A strict-correlation bound on the ground state of four electrons hopping on 12 sites of a Lieb lattice

A finite lattice model has four spin-polarized electrons, at most one per site. The sites are A (2,0), B (0,1), C (1,1), D (2,1), E (3,1), F (4,1), G (2,2), H (2,3), J (3,3), K (4,3), L (2,4), M (2,5):

      A
  B C D E F
      G
      H J K
      L
      M

The softened Coulomb pair energy 180/(r + 1) is rounded to w = 90, 75, 60, 56, 47, 45, 43, 39, 36, 35, 33, 30 at squared distances r² = 1, 2, 4, 5, 8, 9, 10, 13, 16, 17, 20, 25. A uniform field, adding 18 per unit of the first coordinate, gives the rounded site energies v = A 36, B 0, C 18, D 36, E 54, F 72, G 36, H 36, J 54, K 72, L 36, M 36. With n_i counting the particles on site i, the Hamiltonian is Ĥ = T + Σ v_i n_i + W, where W is the total repulsion and T hops with amplitude −t = −30 along the bonds AD, BC, CD, DE, DG, EF, GH, HJ, HL, JK, LM. E₀ is its lowest eigenvalue.

Bounds are rounded outwards (lower ones down, upper ones up). Gaps come from the printed numbers.

The pair energies are
   B  C  D  E  F  G  H  J  K  L  M
A 56 75 90 75 56 60 45 43 39 36 30
B    90 60 45 36 56 47 39 33 39 33
C       90 60 45 75 56 47 39 43 35
D          90 60 90 60 56 47 45 36
E             90 75 56 60 56 43 35
F                56 47 56 60 39 33
G                   90 75 56 60 45
H                      90 60 90 60
J                         90 75 56
K                            56 47
L                               90

Upper bounds. Without hopping, the best configuration (list of occupied sites) is ABHM, with repulsion 56 + 45 + 30 + 47 + 33 + 60 = 271 and site energy 108, so E₀ ≤ 379. A trial vector from diagonalizing 495 states gives E₀ ≤ 258.94, with ⟨n⟩ = A 0.28, B 0.83, C 0.21, D 0.41, E 0.17, F 0.05, G 0.13, H 0.36, J 0.34, K 0.18, L 0.29, M 0.73 (rounding makes them total 3.98). Gaps are relative to the 120.06 that hopping gains.

Lower bounds. For any potential u, Ĥ = (T + Σ (v_i + u_i) n_i) + (W − Σ u_i n_i). The first part describes free fermions, and is at least the sum of its lowest filled levels, which are rounded down here. The second is classical, and is at least its minimum over the 495 configurations.
1. Take u = 0. The filled levels sum to −35.93 − 19.53 − 6.27 + 14.63 = −47.10. The classical minimum is 238, at ABKM. So E₀ ≥ 190.90 (gap 57%).
2. Take u = −v, which leaves bare hopping. The filled levels sum to −67.79 − 54.21 − 30.00 − 30.00 = −182.00. The classical minimum is 271 + 108 = 379, at ABHM. So E₀ ≥ 197.00 (gap 52%).
3. Take the mean field of the trial occupations, Σ_{j≠i} w_ij ⟨n_j⟩, rounded and shifted: u = (46, 0, 89, 65, 64, 37, 103, 76, 64, 41, 74, 0). The filled levels sum to −8.57 + 23.68 + 42.17 + 64.52 = 121.80. The classical minimum is 318 − 303 = 15, at CFGL. So E₀ ≥ 136.80 (gap 102%).
4. Maximize over u, which is Kohn–Sham theory with the strictly correlated functional, and round: u = (21, 38, 64, 44, 26, 0, 59, 52, 38, 9, 46, 17). The filled levels sum to 9.51 + 23.90 + 29.01 + 44.53 = 106.95. The classical minimum is 307 − 164 = 143, at ABGL (tied with 10 others). So E₀ ≥ 249.95 (gap 7.5%).

Before u is rounded, mixtures of the free ground states and of the classical minima share one density, A 0.24, B 0.78, C 0.24, D 0.41, E 0.22, F 0.11, G 0.15, H 0.37, J 0.31, K 0.18, L 0.33, M 0.67 (uncertified; rounding makes them total 4.01). The determinant of the filled levels is itself a trial state, with energy at most 261.3. The gap of 8.99 has two sources: the trial vector lies 1.42 above step 4's sum of levels and 7.57 above its classical minimum. Eight of the vector's likeliest configurations are
configuration | repulsion W | Σu | W − Σu above its minimum | probability
BDHM | 60 + 47 + 33 + 60 + 36 + 60 = 296 | 151 | 2 | 0.092
BDJM | 60 + 39 + 33 + 56 + 36 + 56 = 280 | 137 | 0 | 0.085
ABHM | 56 + 45 + 30 + 47 + 33 + 60 = 271 | 128 | 0 | 0.063
ABJM | 56 + 43 + 30 + 39 + 33 + 56 = 257 | 114 | 0 | 0.054
BEHM | 45 + 47 + 33 + 56 + 35 + 60 = 276 | 133 | 0 | 0.042
BDKM | 60 + 33 + 33 + 47 + 36 + 47 = 256 | 108 | 5 | 0.041
BDJL | 60 + 39 + 39 + 56 + 45 + 75 = 314 | 166 | 5 | 0.034
BEJM | 45 + 39 + 33 + 60 + 35 + 56 = 268 | 119 | 6 | 0.030

Changing the hopping, with u optimized anew and each gap relative to that hopping's gain:
t | E₀ ≥, with u = 0 | E₀ ≥, best u | E₀ ≤ | gap
2 | 321.6 | 376.966 | 377.129 | 8.7%
5 | 311.3 | 369.40 | 370.45 | 12%
20 | 245.7 | 303.96 | 310.42 | 9.4%
30 | 190.9 | 249.95 | 258.94 | 7.5%
50 | 76.0 | 136.64 | 148.18 | 5.0%
200 | −820.5 | −754.65 | −740.18 | 1.3%